Cutting a ring of 7 sites into fragments: lower bounds in the Hubbard model

The seven sites have one orbital each, and the seven bonds are 1–2–…–7 and 1–7. The Hamiltonian is H = −t Σ hᵢⱼ + U Σ nᵢ↑nᵢ↓, where hᵢⱼ = Σσ (c†ᵢσ cⱼσ + h.c.) hops along a bond. Here t = 1 and U = 2, so energies are in units of t.

We bound E₀, the lowest energy of this finite lattice model with four electrons, using interacting pieces of at most four sites.

Bounds are rounded outwards (lower ones down, upper ones up), unless marked “about”. Gaps and percentages come from the printed numbers.

From above, the best determinant found, with Sᶻ = 1, gives −5.636 and a Lanczos vector of spin 1 over 441 determinants gives E₀ ≤ −5.824, with a hopping energy of −6.33. For a lower bound, put xᵢ = nᵢ − 1 and qᵢ = xᵢ²/2. Since Σxᵢ = −3, the on-site terms equal 2Σqᵢ − 3, and any multiple μ(Σxᵢ + 3) can be subtracted. If H is cut into pieces, E₀ is at least the sum of their lowest eigenvalues, each taken over all electron numbers N and spins S (Anderson's bound).

Start with the stars (a site and its neighbours). Each term is shared equally among those of the seven pieces that contain it. Here μ = −2.4, which leaves a constant of 4.2. Like pieces share a row.

piece | how many | N, S | energy ≥
−0.5(h₁₂ + h₂₃) + (2/3)(q₁ + q₂ + q₃) + 0.8(x₁ + x₂ + x₃) | 7 | 2, 0 | −1.679

So E₀ ≥ 4.2 − 7×1.679 = −7.553. The pieces' ground states disagree: ⟨q₁⟩ is 0.217 in {1, 2, 7} but 0.262 in {1, 6, 7} (the symmetry-averaged trial state has 0.250). Moving a little of a term to the piece where it contributes the higher energy raises the sum.

The next table tunes the shares, then adds a free-electron piece that spans the whole graph (its minimum is −Σ|one-electron levels|), and then lets overlapping pieces trade terms Sᵢ·Sⱼ, xᵢxⱼ and longer hops that cancel in the sum. Each entry has its own tuned μ.

pieces | how many | sites in each | equal | tuned | free piece | trades | gap/hopping energy | seconds
bonds | 7 | 2 | −7.562 | −7.562 | −6.479 | −6.479 | 10% | 0.07
stars | 7 | 3 | −7.472 | −7.122 | −6.361 | −6.127 | 4.8% | 0.09
connected sets of four | 7 | 4 | −6.978 | −6.697 | −6.276 | −6.055 | 3.6% | 0.1

For the connected sets of four, the three steps remove 24%, 36% and 19% of the equal shares' gap. Without the free piece, the tuned bonds, stars and connected sets of four do worse than simply dropping U, which gives about −6.49.

Here is a whole certificate on the connected sets of four, with the shares from the column “trades” rounded. Here μ = −1.71, which leaves a constant of 2.13. Copies are images under the symmetries of H. A piece's slack is its mean in the symmetry-averaged trial state less its bound.

piece | copies | N, S | energy ≥ | slack
−0.23(h₁₂ + h₃₄) + 0.14(h₁₃ + h₂₄) − 0.05h₁₄ − 0.41h₂₃ + 0.15(q₁ + q₄) + 0.85(q₂ + q₃) + 0.09(x₁ + x₄) + 0.7(x₂ + x₃) − 0.04(x₁x₂ + x₃x₄) + 0.08x₂x₃ − 0.07(S₁·S₂ + S₃·S₄) + 0.14S₂·S₃ | 7 | 3, 1/2 | −0.874 | 0.027
−0.13(h₁₂ + h₁₇ + h₂₃ + h₃₄ + h₄₅ + h₅₆ + h₆₇) − 0.28(h₁₃ + h₁₆ + h₂₄ + h₂₇ + h₃₅ + h₄₆ + h₅₇) + 0.05(h₁₄ + h₁₅ + h₂₅ + h₂₆ + h₃₆ + h₃₇ + h₄₇) + 0.13(x₁ + x₂ + x₃ + x₄ + x₅ + x₆ + x₇) | 1 | free | −2.119 | 0.097

So E₀ ≥ 2.13 − 7×0.874 − 2.119 = −6.107. The slacks of all copies add up to 0.286, which is this certificate's gap up to rounding, and 66% of that lies in the piece on {1, 2, 3, 4} and its images. The best entry in the table of all the cuts gives −6.055 ≤ E₀ ≤ −5.824.